Stretching zero-point energy of 2-methylfuran

Consider the 6 bonds to hydrogen of 2-methylfuran (SMILES Cc1ccco1), leaving out all other motion: 1 and 2 are C–H (1.103 Å, a = 1.95 Å⁻¹); 3 is C–H (1.099 Å, a = 1.92 Å⁻¹); 4 is C–H (1.087 Å, a = 1.89 Å⁻¹); 5 is C–H (1.088 Å, a = 1.9 Å⁻¹); 6 is C–H (1.088 Å, a = 1.9 Å⁻¹). With Δrᵢ a bond's extension and aᵢ its Morse parameter, let xᵢ = aᵢΔrᵢ ∈ ℝ, pᵢ = −i∂/∂xᵢ and yᵢ = 1 − exp(−xᵢ). Wilson's kinetic matrix and B3LYP/def2-SVP force constants, rounded and without couplings under 0.4%, give symmetric matrices g and f. In cm⁻¹, H = p·gp + y·fy, with

p·gp = 68.9(p₁² + p₂²) + 66.8p₃² + 64.8p₄² + 65.5(p₅² + p₆²) − 3.2p₁p₂ − 3.3(p₁p₃ + p₂p₃),
y·fy = 34500(y₁² + y₂²) + 36800y₃² + 41400y₄² + 40400(y₅² + y₆²) + 530y₁y₂.

Bound its lowest eigenvalue E. All claims are about this model, not about experiment.

Bounds, including any figure marked "at least", are rounded outwards (lower ones down, upper ones up); within lower bounds, ε and d·η/2 are rounded up, and the bonds' energies down. The percentages below come from the printed numbers.

Uncoupled, each bond would be a Morse oscillator with energy √(gᵢᵢfᵢᵢ) − gᵢᵢ/4, in all 2·1524.5435 + 1551.1775 + 1621.7011 + 1610.3395 + 1610.3395 = 9442.6446. Since |2gᵢⱼpᵢpⱼ| ≤ ε(gᵢᵢpᵢ² + gⱼⱼpⱼ²) for ε = |gᵢⱼ|/√(gᵢᵢgⱼⱼ), and likewise for f, paying for the cross terms leaves the shares (0.951, 0.951, 0.95, 1, 1, 1) of the gᵢᵢ and (0.992, 0.992, 1, 1, 1, 1) of the fᵢᵢ. So E ≥ 2·1481.11 + 1512.31 + 1621.7 + 1610.33 + 1610.33 = 9316.89, and with one quantum in bond 1 the next level is at least 12180.83.

Completing a square with any vector field F(x) gives p·gp ≥ div F − F·g⁻¹F. Take F = N(y − η) for a matrix N with diagonal d, so that div F = Σdᵢ(1 − yᵢ), and put η = f⁻¹d/2. What remains is a quadratic form, and

E ≥ tr N − d·η/2 whenever f − Nᵀg⁻¹N ⪰ 0.

For N = diag(1510.3, 1510.3, 1529.5, 1637.9, 1626.7, 1626.7) that matrix has the pivots 1360, 1150, 2.42, 0.0554, 0.719, 0.719, and E ≥ 9441.4 − 97.65. The choice N = √(gf) makes the matrix vanish. Its trace is half the sum of the harmonic frequencies 3030.9, 3107.1, 3163.1, 3253.4, 3253.4, 3275.8, which before their rounding is at least 9541.9073. It has d = (1541.47, 1541.47, 1567.65, 1637.90, 1626.71, 1626.71) and η = (0.0222, 0.0222, 0.0213, 0.0198, 0.0201, 0.0201), whose unrounded values give d·η/2 ≤ 99.8191.

From above, take the product of exp(−bᵢ(1 − mᵢ)xᵢ + bᵢyᵢ), with b = (22.38, 22.38, 23.47, 25.28, 24.84, 24.84) and means ⟨y⟩ = m = (0.0222, 0.0222, 0.0213, 0.0198, 0.0201, 0.0201). Its energy is 4672.122 (kinetic) + 4670.948 (variances) + 99.837 (m·fm). Ritz's method multiplies it by polynomials in y. Each distance below is to the best opposite bound, 9442.094485 or 9442.094487, relative to the anharmonic correction 99.8191.

method | bound | distance | time
N diagonal | ≥ 9343.75 | 99% | 30 ms
N on bonds that meet (12 entries) | ≥ 9442.0882 | 0.0063% | 30 ms
N full (36 entries) | ≥ 9442.0882 | 0.0063% | 7 ms
degree 0 (1 function) | ≤ 9442.91 | 0.82% | 30 ms
degree 2 (28 functions) | ≤ 9442.107 | 0.013% | 40 ms
degree 4 (210 functions) | ≤ 9442.094505 | 2.0×10⁻⁵% | 60 ms
degree 6 (924 functions) | ≤ 9442.094487 | 2.0×10⁻⁶% | 60 ms

Temple's inequality, with the variance 0.001263 at degree 6 and the next level's bound 12180.83, gives E ≥ 9442.094485. That beats the full N. So 9442.094485 ≤ E ≤ 9442.094487 for 2-methylfuran, and the uncoupled value is too high by at least 0.55.

Forcing some entries of N to zero, and maximizing its trace again, shows what the 5 kinds of pair with the largest |NᵢⱼNⱼᵢ| are worth; the loss is the fall in the lower bound. Couplings are relative to the geometric mean of the diagonal, and the correlation of the y's is the Ritz state's.

pairs | bonds | in g | in f | correlation | loss
(1,3) (2,3) | C–H, C–H | −0.024 | 0 | −0.012 | 53
(1,2) | C–H, C–H | −0.023 | 0.008 | −0.015 | 24
(1,4) (2,4) | C–H, C–H | 0 | 0 | 0.000 | <0.3
(1,5) (2,5) | C–H, C–H | 0 | 0 | 0.000 | <0.3
(1,6) (2,6) | C–H, C–H | 0 | 0 | 0.000 | <0.3

For other masses, recalculate the full N, and the Ritz value at degree 6 with b and m adapted to the new g. A deuteron on bond 1 makes g₁₁ = 37.12 and 9039.5783 ≤ E ≤ 9039.5856. A deuteron on bond 3 makes g₃₃ = 35.99 and 9032.4867 ≤ E ≤ 9032.4942. A deuteron on bond 4 makes g₄₄ = 34.95 and 9014.5337 ≤ E ≤ 9014.5400. A deuteron on bond 5 makes g₅₅ = 35.33 and 9017.6263 ≤ E ≤ 9017.6326. A deuteron on bond 6 makes g₆₆ = 35.33 and 9017.6263 ≤ E ≤ 9017.6326. In this model deuterium therefore prefers bond 4 (C–H), by at least 3.0 cm⁻¹.

Gaps and ratios use the printed bounds unless stated. Intermediate decimals and uncertified values are each rounded from full precision. The final lower bound is from Temple's inequality.